Sharing out the kinetic energy in He₂H₃⁶⁺ as a piece of the body-centred cubic lattice

Nuclei 1–5, of charges 1, 2, 1, 2, 1, are fixed at (0,0,1), (1,1,0), (2,0,1), (3,1,0) and (4,2,1), in units of 1/√3. An electron in ℝ³, at distances r₁, …, r₅ from them, has H = −½Δ − 1/r₁ − 2/r₂ − 1/r₃ − 2/r₄ − 1/r₅ in atomic units. How well do fragments of fewer than 5 nuclei bound its ground energy E from below?

Bounds are rounded outwards (lower ones down, upper ones up). Gaps, and the percentages of them closed, come from the printed bounds.

The point group is C₁, and no two sites are equivalent. The distances are
site | to 1 | to 2 | to 3 | to 4 | to 5
1 | 0 | 1 | 1.15 | 1.91 | 2.58
2 | 1 | 0 | 1 | 1.15 | 1.91
3 | 1.15 | 1 | 0 | 1 | 1.63
4 | 1.91 | 1.15 | 1 | 0 | 1
5 | 2.58 | 1.91 | 1.63 | 1 | 0

If H is an average of Hamiltonians with charges on fewer sites, E is at least the average of their ground energies, since H's ground state is a trial state for each of these fragments. Single atoms do best with charge 7 each and the weights 1/7, 2/7, 1/7, 2/7 and 1/7, which gives E ≥ −24.5. For more sites, a search with linear programs picks weights, and charges in steps of 0.5. Beyond pairs it skips some sets of sites, favouring the most spread out. Pairs are certified in spheroidal coordinates, larger fragments by Birman–Schwinger.

With nearest-neighbour pairs:
−½Δ − 3/r₁ − 4/r₂ (sites 1 apart) ≥ −11.16, weight 1/3
−½Δ − 4/r₂ − 3/r₃ (sites 1 apart) ≥ −11.16, weight 1/6
−½Δ − 3/r₃ − 4/r₄ (sites 1 apart) ≥ −11.16, weight 1/6
−½Δ − 4/r₄ − 3/r₅ (sites 1 apart) ≥ −11.16, weight 1/3
The charges add up: (1/3)(3) = 1 on {1}; (1/3)(4) + (1/6)(4) = 2 on {2}; (1/6)(3) + (1/6)(3) = 1 on {3}; (1/6)(4) + (1/3)(4) = 2 on {4}; (1/3)(3) = 1 on {5}. So E ≥ −(1/3)(11.16) − (1/6)(11.16) − (1/6)(11.16) − (1/3)(11.16) ≥ −11.16.

With all pairs:
−½Δ − 3.5/r₁ − 3.5/r₄ (sites 1.91 apart) ≥ −8.04, weight 2/7
−½Δ − 3.5/r₂ − 3.5/r₃ (sites 1 apart) ≥ −10.38, weight 1/7
−½Δ − 3.5/r₂ − 3.5/r₄ (sites 1.15 apart) ≥ −9.71, weight 2/7
−½Δ − 3.5/r₂ − 3.5/r₅ (sites 1.91 apart) ≥ −8.04, weight 1/7
−½Δ − 3.5/r₃ − 3.5/r₅ (sites 1.63 apart) ≥ −8.45, weight 1/7
The charges add up: (2/7)(3.5) = 1 on {1}; (1/7)(3.5) + (2/7)(3.5) + (1/7)(3.5) = 2 on {2}; (1/7)(3.5) + (1/7)(3.5) = 1 on {3}; (2/7)(3.5) + (2/7)(3.5) = 2 on {4}; (1/7)(3.5) + (1/7)(3.5) = 1 on {5}. So E ≥ −(2/7)(8.04) − (1/7)(10.38) − (2/7)(9.71) − (1/7)(8.04) − (1/7)(8.45) ≥ −8.91.

With triples:
−½Δ − 1/r₁ − 2/r₂ − 2.5/r₄ (sites 1, 1.91, 1.15 apart) ≥ −5.74, weight 21/316
−½Δ − 1/r₁ − 2.5/r₂ − 3/r₄ ≥ −7.54, weight 67/316
−½Δ − 1.5/r₁ − 2.5/r₂ − 3/r₄ ≥ −7.89, weight 77/316
−½Δ − 1.5/r₁ − 2/r₃ − 2.5/r₄ (sites 1.15, 1.91, 1 apart) ≥ −6.37, weight 43/316
−½Δ − 3/r₁ − 2.5/r₄ − 2.5/r₅ (sites 1.91, 2.58, 1 apart) ≥ −7.63, weight 4/79
−½Δ − 2.5/r₂ − 2.5/r₃ − 3/r₅ (sites 1, 1.91, 1.63 apart) ≥ −8.06, weight 23/79
The charges add up: (21/316)(1) + (67/316)(1) + (77/316)(1.5) + (43/316)(1.5) + (4/79)(3) = 1 on {1}; (21/316)(2) + (67/316)(2.5) + (77/316)(2.5) + (23/79)(2.5) = 2 on {2}; (43/316)(2) + (23/79)(2.5) = 1 on {3}; (21/316)(2.5) + (67/316)(3) + (77/316)(3) + (43/316)(2.5) + (4/79)(2.5) = 2 on {4}; (4/79)(2.5) + (23/79)(3) = 1 on {5}. So E ≥ −(21/316)(5.74) − (67/316)(7.54) − (77/316)(7.89) − (43/316)(6.37) − (4/79)(7.63) − (23/79)(8.06) ≥ −7.51.

With quadruples:
−½Δ − 2/r₁ − 2/r₂ − 2/r₄ − 1.5/r₅ (sites 1, 1.91, 2.58, 1.15, 1.91, 1 apart) ≥ −6.86, weight 1/2
−½Δ − 2/r₂ − 2/r₃ − 2/r₄ − 0.5/r₅ (sites 1, 1.15, 1.91, 1, 1.63, 1 apart) ≥ −7.04, weight 1/2
The charges add up: (1/2)(2) = 1 on {1}; (1/2)(2) + (1/2)(2) = 2 on {2}; (1/2)(2) = 1 on {3}; (1/2)(2) + (1/2)(2) = 2 on {4}; (1/2)(1.5) + (1/2)(0.5) = 1 on {5}. So E ≥ −(1/2)(6.86) − (1/2)(7.04) ≥ −6.95.

All 5 nuclei together, with 8 Sturmian shells each, give −6.779 ≤ E ≤ −6.736 in 1.7 s. Gaps are measured from −6.736.
fragments | site sets tried | lower | gap/(−E) | previous gap closed | added time
atoms | 5 | −24.5 | 264% | – | –
nearest-neighbour pairs | 4 | −11.16 | 66% | 75% | 0.3 s
all pairs | 10 | −8.91 | 32% | 51% | 0.3 s
triples | 6 | −7.51 | 11% | 64% | 14 s
quadruples | 4 | −6.95 | 3.2% | 72% | 23 s

By weight, the chosen pairs are 1.52 apart, against 1.43 over all 10 pairs. Searching again without one pair takes −8.91 to −10.09 for {2,4}, −9.22 for {1,4}, −9.08 for {2,5}, −9.06 for {2,3} and −8.95 for {3,5}. The pair bound lets each fragment choose its own state, with these uncertified moments:
state | ⟨−½Δ⟩ | ⟨1/r⟩ at 1 | ⟨1/r⟩ at 2 | ⟨1/r⟩ at 3 | ⟨1/r⟩ at 4 | ⟨1/r⟩ at 5
{1,4}, charges 3.5, 3.5 | 5.77 | 1.97 | – | – | 1.97 | –
{2,3}, charges 3.5, 3.5 | 5.50 | – | 2.27 | 2.27 | – | –
{2,4}, charges 3.5, 3.5 | 5.36 | – | 2.15 | – | 2.15 | –
{2,5}, charges 3.5, 3.5 | 5.77 | – | 1.97 | – | – | 1.97
{3,5}, charges 3.5, 3.5 | 5.55 | – | – | 2.00 | – | 2.00
all 5 | 2.3 | 0.800 | 1.58 | 1.25 | 1.55 | 0.737
On average they pay 5.58 of kinetic energy for 14.5 of attraction, where the real state pays 2.3 for 9.0.

The nuclei repel by at least 15.41, so the −11.16 from nearest-neighbour pairs, unlike the atoms' bound, puts this geometry above −2, the energy of He⁺ and 4 distant bare nuclei.